The ground-state spin of Ni₆Mn₂ as a triple cubane

Sites 1, 2 are Mn²⁺ (s = 5/2); sites 3…8 are Ni²⁺ (s = 1). H = Σ J Sᵢ·Sⱼ over 16 bonds (model values, cm⁻¹):
J = 12 on 3–4, 5–6, 7–8
J = 8 on 3–5, 3–6, 4–5, 4–6, 5–7, 5–8, 6–7, 6–8
J = 4 on 1–3, 1–4, 2–3, 2–4
J = 2 on 1–2
Without diagonalizing, which total spin from 0 to 11 has the least energy E(S)? M is the total Sᶻ.

Bounds are rounded outwards (lower ones down, upper ones up). Differences and the percentage come from the printed bounds.

Lieb–Mattis fails on the loop 1–2–3–1, with its 3 antiferromagnetic bonds. A best collinear state turns 3, 4, 7, 8 down and frustrates 1–2, 3–4, 5–6, 7–8, for an energy −152.5 + 2×48.5 = −55.5 and |M| = 3.

S(A) sums the spins on the sites A, and a ⊗ b → c gives the sizes of two spins and of their sum. In a coupled state Sᵢ acts as gᵢS(A) (projection theorem), with g = 1 at first. Joining A to B adds the energy K times the product S(A)·S(B), where K = Σ J gᵢgⱼ over the bonds between them:
  S₁ with S₂, 5/2 ⊗ 5/2 → 0: product (0 − 8.75 − 8.75)/2 = −8.75, K = 2, energy −17.5.
  S₃ with S₄, 1 ⊗ 1 → 0: product (0 − 2 − 2)/2 = −2, K = 12, energy −24.
  S₇ with S₈, 1 ⊗ 1 → 0: product (0 − 2 − 2)/2 = −2, K = 12, energy −24.
  S₅ with S₆, 1 ⊗ 1 → 0: product (0 − 2 − 2)/2 = −2, K = 12, energy −24.
So min E ≤ −17.5 − 3×24 = −89.5, with S = 0. DMRG finds nothing lower, which leaves E(0) ≤ −89.5. Any sector with a lower bound above that is out.

Split H − 16M into solvable pieces, whose minima add up to a lower bound. M′ is a piece's own M:
  −2 S₁·S₂ − 4M′ is least at 5/2 ⊗ 5/2 → 5: 2×(−6.25) − 4×5 = −32.5
  2 S(5,7,8)² − 4M′ is least at spin 0: 2×0 − 4×0 = 0; likewise S(6,7,8)²
  2 S(1,2,3,4)² − 12M′ is least at spin 2: 2×6 − 12×2 = −12
  4 S(3,4,5,6)² − 4M′ is least at spin 0: 4×0 − 4×0 = 0
  2 S(5,6,7,8)² − 8M′ is least at spin 1: 2×2 − 8×1 = −4
Bonds in several pieces get their full J: 4 − 2 = 2 on 1–2; 8 + 4 = 12 on 3–4, 5–6; 2×4 = 8 on 5–7; 3×4 = 12 on 7–8 (and bonds equivalent by symmetry). The pieces' fields total 12 + 4 = 16 on 1, 2, 3, 4; 8 + 2×4 = 16 on 5, 6, 7, 8. Subtract the squares' s(s+1) terms, 115. The sum is −32.5 − 12 − 4 − 115 = −163.5, so at M = S, E(S) ≥ −163.5 + 16S. That reaches −89.5 at S ≈ 4.63, and excludes S ≥ 5.

A moment bound minimizes ⟨H⟩ requiring only ⟨O†O⟩ ≥ 0 for spin polynomials O of a given degree (at degree 3, scalars and vectors on connected sites), and that S² acts as S(S+1) in the moments used. Optimality adds two facts about a sector's lowest state: ⟨[H, Sᵢ·Sⱼ×Sₖ]⟩ = 0, and ⟨[O, [H, O]]⟩ ≥ 0 for O = Σ c Sᵢ·Sⱼ. Certified bounds on E(S) (costs are for S = 0), with a dash where one wasn't run:
S | multiplets | degree 1 (10 moments, <0.1 s) ≥ | degree 2 (95, <0.1 s) ≥ | + optimality (95, 0.1 s) ≥ | + degree 3 (359, 2 s) ≥ | trial ≤
0 | 140 | −98.643 | −89.501 | −89.501 | −89.501 | −89.500
1 | 386 | −106.072 | −87.501 | −87.501 | −87.501 | −87.499
2 | 545 | −109.336 | −84.518 | – | – | –
3 | 595 | −110.753 | −82.751 | – | – | –
4 | 547 | −109.596 | −80.082 | – | – | –
The spins not listed are already excluded.

Degree 1 removes none; degree 2 removes S = 1 to 4. E(0) is enclosed to 0.001 cm⁻¹ (0.0011% of 89.5). So the ground state has S = 0, and not the collinear 3. The lowest level of another spin lies between −87.501 + 89.5 = 1.999 and −87.499 + 89.501 = 2.002 cm⁻¹ higher.

Uncertified, symmetrized ⟨Sᵢ·Sⱼ⟩ at S = 0 in the last relaxation (trial state in brackets), for one bond of each symmetry class: −8.75 (−8.75) on 1–2, 0.00 (0.00) on 1–3, −2.00 (−2.00) on 3–4, 0.00 (0.00) on 3–5, −2.00 (−2.00) on 5–6, 0.00 (0.00) on 5–7, −2.00 (−2.00) on 7–8.